Charge transfer with four strictly correlated electrons on 9 sites of a simple cubic lattice

A finite lattice model has four electrons, at most one per site. The sites are A (0,0,0), B (0,1,0), C (1,1,0), D (0,0,1), E (1,0,1), F (2,0,1), G (0,1,1), H (2,1,1), J (3,1,1). The Coulomb pair energy 100/r is rounded to w = 100, 71, 58, 50, 45, 41, 33, 32, 30 at squared distances r² = 1, 2, 3, 4, 5, 6, 9, 10, 11. For 0 ≤ x ≤ 0.85 the mean occupations are ρ = A 0.4, B 0.6, C 0.4, D 0.55, E 0.4, F 0.25, G 1 − x, H 0.25, J 0.15 + x. A plan is a mixture of configurations (lists of occupied sites) with these means, and V(x) is the least mean repulsion of any plan.

The pair energies are
    B   C   D   E   F   G   H   J
A 100  71 100  71  45  71  41  30
B     100  71  58  41 100  45  32
C          58  71  58  71  71  45
D             100  50 100  45  32
E                 100  71  71  45
F                      45 100  71
G                          50  33
H                             100

Lower bounds. For a potential u on the sites, let c be the least of repulsion minus summed u over the 126 configurations. Averaging over a plan gives V(x) ≥ c + Σ u_i ρ_i(x), a line of slope u_J − u_G. Each u below is optimal at the stated x, and a configuration that attains c is in brackets.
1. At x = 0, u = (116, 134, 105, 134, 105, 39, 135, 43, 0) has c = 426 − 461 = −35 (ACEG) and Σuρ = 440 − 135x, so V ≥ 405 − 135x.
2. At x = 0.85, u = (48, 66, 63, 50, 63, 22, 51, 50, 0) has c = 386 − 227 = 159 (ABEH) and Σuρ = 205.7 − 51x, so V ≥ 364.7 − 51x.
3. Lines 1 and 2 cross at x ≈ 0.48, where u = (83, 101, 81, 101, 81, 40, 102, 52, 0) has c = 361 − 306 = 55 (ACFG) and Σuρ = 339.15 − 102x, so V ≥ 394.15 − 102x.
4. Lines 1 and 3 cross at x ≈ 0.33, where u = (117, 135, 105, 125, 105, 40, 126, 52, 0) has c = 402 − 429 = −27 (ABDH) and Σuρ = 429.55 − 126x, so V ≥ 402.55 − 126x.
5. Lines 2 and 3 cross at x ≈ 0.58, where u = (66, 84, 81, 70, 81, 40, 71, 52, 0) has c = 386 − 283 = 103 (ABEH) and Σuρ = 274.1 − 71x, so V ≥ 377.1 − 71x.
6. Lines 1 and 4 cross at x ≈ 0.27, where u = (125, 143, 105, 133, 105, 40, 134, 44, 0) has c = 402 − 445 = −43 (ABDH) and Σuρ = 447.95 − 134x, so V ≥ 404.95 − 134x.
7. Lines 2 and 5 cross at x = 0.62, where u = (50, 66, 65, 54, 65, 24, 53, 52, 0) has c = 386 − 233 = 153 (ABEH) and Σuρ = 213.3 − 53x, so V ≥ 366.3 − 53x.

Upper bounds. At both ends, and wherever the highest line changes, a plan attains it:
x = 0: 0.35 ACEG + 0.25 BDFG + 0.25 BDGH + 0.05 ACGJ + 0.05 BDGJ + 0.05 BEGJ costs 0.35·426 + 0.25·407 + 0.25·411 + 0.05·321 + 0.05·368 + 0.05·339 = 405.
Lines 1 and 6, x = 0.05: 0.3 ACEG + 0.25 BDFG + 0.25 BDGH + 0.1 ACGJ + 0.05 BDEJ + 0.05 BEGJ costs 0.3·426 + 0.25·407 + 0.25·411 + 0.1·321 + 0.05·338 + 0.05·339 = 398.25.
Lines 6 and 4, x = 2.4/8 = 0.3: 0.25 AEGJ + 0.25 BCDF + 0.25 BDGH + 0.1 ACGJ + 0.05 ACEG + 0.05 BDEJ + 0.05 BEGJ costs 0.25·321 + 0.25·378 + 0.25·411 + 0.1·321 + 0.05·426 + 0.05·338 + 0.05·339 = 364.75.
Lines 4 and 3, x = 8.4/24 = 0.35: 0.25 AEGJ + 0.25 BCDF + 0.2 BDGH + 0.15 ACGJ + 0.05 BDEH + 0.05 BDEJ + 0.05 BEGJ costs 0.25·321 + 0.25·378 + 0.2·411 + 0.15·321 + 0.05·390 + 0.05·338 + 0.05·339 = 358.45.
Lines 3 and 5, x = 17.05/31 = 0.55: 0.35 ACGJ + 0.25 BDEH + 0.2 BDFJ + 0.05 AEGJ + 0.05 BCDF + 0.05 BDEJ + 0.05 BEGJ costs 0.35·321 + 0.25·390 + 0.2·297 + 0.05·321 + 0.05·378 + 0.05·338 + 0.05·339 = 338.05.
Lines 5 and 7, x = 10.8/18 = 0.6: 0.35 ACGJ + 0.25 BDFJ + 0.2 BDEH + 0.1 BDEJ + 0.05 ABEH + 0.05 CEGJ costs 0.35·321 + 0.25·297 + 0.2·390 + 0.1·338 + 0.05·386 + 0.05·336 = 334.5.
Lines 7 and 2, x = 1.6/2 = 0.8: 0.25 BDFJ + 0.2 ACEJ + 0.2 BDHJ + 0.15 ACGJ + 0.1 BDEJ + 0.05 ABEH + 0.05 CEGJ costs 0.25·297 + 0.2·333 + 0.2·325 + 0.15·321 + 0.1·338 + 0.05·386 + 0.05·336 = 323.9.
x = 0.85: 0.25 ACEJ + 0.25 BDFJ + 0.25 BDHJ + 0.1 ACGJ + 0.05 ABEJ + 0.05 BDEJ + 0.05 CEGJ costs 0.25·333 + 0.25·297 + 0.25·325 + 0.1·321 + 0.05·336 + 0.05·338 + 0.05·336 = 321.35.
Mixing neighbouring plans attains it in between, so V is exact throughout. Its greatest sag below its end-to-end chord is 12.82, and relative to that the largest gap was 39% with 2 lines, 6.6% with 3 or 4 and 2.8% with 5 or 6.

At a kink two potentials are optimal, so their difference stops a combination of counts n from fluctuating:
x | slope | in every optimal plan
0.05 | −135 → −134 | 9n(AB) + n(FH) − n(DG) = 8
0.3 | −134 → −126 | 2n(H) + n(CEFJ) = 2
0.35 | −126 → −102 | 12n(FHJ) − 5n(AB) = 7
0.55 | −102 → −71 | 31n(DG) + 17n(AB) = 48
0.6 | −71 → −53 | 8n(HJ) − n(BG) = 7
0.8 | −53 → −51 | n(BJ) − n(D) = 1
For any bias b between −102 and −71, V(x) − bx is least at x = 0.55.